Is there a gap in a chain of 3 species with biased exchange?

Each site of an infinite chain has the states |0⟩, |1⟩, |2⟩, and H = Σhᵢ, where hᵢ acts on 2 consecutive sites as P₁ + 2P₂ + 3P₃, with orthogonal projectors on
P₁: |01⟩ − 2|10⟩
P₂: |02⟩ − 2|20⟩
P₃: |12⟩ − 3|21⟩
Bound Δ, the infimum of the positive spectrum over all finite defects and domain walls between zero-energy states.

All bounds are rounded outwards (lower ones down, upper ones up). The percentage after “at least” comes from the printed bounds, and is rounded down.

The moves conserve the counts N(1) and N(2). Up to period 3, the repeating patterns on which no term acts are 0, 1 and 2.

Upper bounds. H maps a finite defect in such patterns only to other shapes and positions of it, and any positive level among these is at least Δ (z is the Bloch phase per step, tried at ±1). A search of hundreds of defects for low levels gave these examples:
- …111 2 111… only hops, in steps of 1. On it 10H = 30 − 9z − 9z⁻¹. At z = 1 this is 6/5.
- …000 2 000… only hops, in steps of 1. On it 5H = 10 − 4z − 4z⁻¹. At z = 1 this is 2/5.
- …000 1 000… only hops, in steps of 1. On it 5H = 5 − 2z − 2z⁻¹. At z = 1 this is 1/5.

On 3 sites, h₁+h₂ splits the strings on which it acts into connected classes:
001 010 100 (and 1 more with this spectrum): [[1,−2,0], [−2,5,−2], [0,−2,4]]/5, eigenvalues 0, 3/5, 7/5
002 020 200 (and 1 more with this spectrum): [[2,−4,0], [−4,10,−4], [0,−4,8]]/5, eigenvalues 0, 6/5, 14/5
012 021 102 120 201 210: [[5,−9,−4,0,0,0], [−9,31,0,0,−8,0], [−4,0,12,−8,0,0], [0,0,−8,19,0,−9], [0,−8,0,0,18,−4], [0,0,0,−9,−4,35]]/10, eigenvalues 0, 0.734, 1.42, 2.16, 3.64, …
112 121 211 (and 1 more with this spectrum): [[3,−9,0], [−9,30,−9], [0,−9,27]]/10, eigenvalues 0, 21/10, 39/10

Lower bounds. Let εₘ be the least nonzero level of m consecutive terms with open ends. Terms more than 1 apart commute, so their products are ≥ 0, and ‖h‖ ≤ 3. Squaring the block and adding its translates, as Knabe did, then gives Δ ≥ (mεₘ − 3)/(m − 1), which no length below makes positive. A semidefinite program also finds a γ for which H² − γH splits into positive m-term pieces and positive distant products, so Δ ≥ γ.
m | largest matrix | εₘ ≥ | in the class of | unknowns in the program | γ | seconds
2 | 6 | 3/5 | 001 | 3 | 0.199999 | 0.03
3 | 12 | 0.4343 | 0001 | – | not run | 0.01
4 | 30 | 0.3527 | 00001 | – | not run | 0.03
5 | 90 | 0.3071 | 000001 | – | not run | 0.06
6 | 210 | 0.2792 | 0000001 | – | not run | 0.2

A short certificate, checked exactly, is M = {h₁,h₂} + ΣᵢΣ_P aᵢ(P) g(P) Pᵢ ≥ 0, where h = Σg(P) P:
projector | g | a₁, a₂ | g − Σa
P₁ | 1 | 2/5, 2/5 | 1/5
P₂ | 2 | 2/3, 17/15 | 1/5
P₃ | 3 | 4/3, 22/15 | 1/5
The anticommutators have total weight 1 at distance 1, as in H², and farther terms commute and have products ≥ 0. So the translates of M add up to at most H² − (1/5)H, and Δ ≥ 1/5. On each class of connected states on which a term acts, M is
001 010 100 (and 1 more with this spectrum): [[2,−6,4], [−6,18,−12], [4,−12,8]]/25, eigenvalues 0 (×2), 28/25
002 020 200 (and 1 more with this spectrum): [[34,−92,48], [−92,252,−136], [48,−136,80]]/75, characteristic polynomial x(1875x² − 9150x + 728), eigenvalues 0, 0.0809, 4.80
012 021 102 120 201 210: [[96,−279,−66,48,108,0], [−279,958,54,0,−428,48], [−66,54,212,−268,0,108], [48,0,−268,476,54,−504], [108,−428,0,54,268,−282], [0,48,108,−504,−282,1236]]/150, eigenvalues 0, 0.0480, 0.0729, 2.85, 7.83, …
112 121 211 (and 1 more with this spectrum): [[44,−159,81], [−159,598,−363], [81,−363,360]]/100, eigenvalues 0, 1.05, 8.97

The certificate meets the last defect's level, so Δ = 1/5 exactly. The level ε₆ exceeds Δ by at least 39%.